An electron in a layer with an electric field and a Robin wall: Temple and Lehmann bounds

In effective atomic units, H = −½ d²/dz² + 5z acts in the 1D continuum region 0 < z < 2, with ∂ψ/∂z = 0.25ψ at z = 0 and ψ = 0 at z = 2. The electric force is 5, towards the left wall. Enclose E, the lowest level.

Bounds, including intermediate ones, are rounded outwards (lower ones down, upper ones up). Gaps and percentages come from the printed numbers.

If E < ρ ≤ E₂, the second level, then (H − E)(H − ρ) ≥ 0. That gives Temple's E ≥ ⟨H⟩ − variance/(ρ − ⟨H⟩) whenever ⟨H⟩ < ρ. Since 5z ≥ 0, and the second level without it is at least 2.899, E₂ ≥ 2.899. For a higher floor, a polynomial with one node whose local energy Hψ/ψ is proved to exceed 7.77 shows that E₂ does too. Rounding down, take ρ = 7.7.

Put z = 2x and write ψ = f(x). On 0 < x < 1,
  Hf = [−f″ + 80x f]/8.
The measure is dx, and f needs f′(0) = ½f(0) and f(1) = 0. The first three basis functions are
  f₁ = 2 + x − 3x²,  Hf₁ = 3/4 + 20x + 10x² − 30x³
  f₂ = x² − x³,  Hf₂ = −1/4 + (3/4)x + 10x³ − 10x⁴
  f₃ = x³ − x⁴,  Hf₃ = −(3/4)x + (3/2)x² + 10x⁴ − 10x⁵
i, j | ⟨fᵢ, fⱼ⟩ | ⟨fᵢ, Hfⱼ⟩ | ⟨Hfᵢ, Hfⱼ⟩
1, 1 | 79/30 | 239/24 | 17209/336
1, 2 | 7/60 | 229/336 | 1137/224
2, 2 | 1/105 | 8/105 | 715/1008
1, 3 | 13/210 | 683/1680 | 2251/672
2, 3 | 1/168 | 263/5040 | 547/1008
3, 3 | 1/252 | 97/2520 | 12629/27720

Alone, f₁ has ⟨H⟩ = 1195/316 ≈ 3.782 and variance 5.149. Subtracting 5.149/3.918 ≈ 1.314 gives E ≥ 2.46.
The 2×2 secular equation 32368ε² − 385112ε + 830415 = 0 has roots 2.8290 and 9.0691 (rounded up), so E ≤ 2.8290. Lehmann's vector, which maximizes the Temple bound, is near
  f = f₁ − 2f₂ = 2 + x − 5x² + 2x³,
  Hf = 5/4 + (37/2)x + 10x² − 50x³ + 20x⁴,
with ⟨H⟩ = 6331/1852 ≈ 3.418 and variance 3.622. Subtracting 3.622/4.282 ≈ 0.846 gives E ≥ 2.572.
The 3×3 secular equation ε³ − 25.75067ε² + 180.9133ε − 315.6911 ≈ 0 has roots 2.6272, 7.8862 and 15.238 (rounded up), so E ≤ 2.6272. Lehmann's vector is near
  f = f₁ − 9f₂ + 5f₃ = 2 + x − 12x² + 14x³ − 5x⁴,
  Hf = 3 + (19/2)x + (35/2)x² − 120x³ + 140x⁴ − 50x⁵,
with ⟨H⟩ = 10567/3748 ≈ 2.819 and variance 1.030. Subtracting 1.030/4.881 ≈ 0.211 gives E ≥ 2.608.

More polynomials close the gap, which is given relative to Δ = E₂ − E ≈ 5.16:
functions | Ritz upper | Temple with Ritz's vector | Lehmann lower | gap/Δ | seconds
1 | 3.8 | 2.4 | 2.4 | 0.27 | 0.002
2 | 2.83 | 2.36 | 2.59 | 0.047 | 0.003
3 | 2.628 | 2.564 | 2.608 | 0.0039 | 0.005
4 | 2.6153 | 2.6127 | 2.6139 | 2.7e-4 | 0.006
6 | 2.61504 | 2.61466 | 2.61483 | 4.1e-5 | 0.01
8 | 2.61502160 | 2.61502006 | 2.61502069 | 1.8e-7 | 0.01
11 | 2.615021557184 | 2.615021557021 | 2.615021557100 | 1.6e-11 | 0.02

The lower bound that each floor gives, with three functions:
floor | ρ | Lehmann
potential's minimum | 2.899 | 1.7759
local energy | 7.77 | 2.6126
At ρ = 7.7, raising the lower bound from 2.608 to 2.615021557100 closes 35% of the 3-function gap.

The lowest level of H + gz is concave in g, with slope ⟨z⟩. Local-energy bounds put it above 2.64814 at g = 0.1, above 2.58167 at g = −0.1 and below 2.61503 at g = 0. The two chords give 0.3311 ≤ ⟨z⟩ ≤ 0.3336.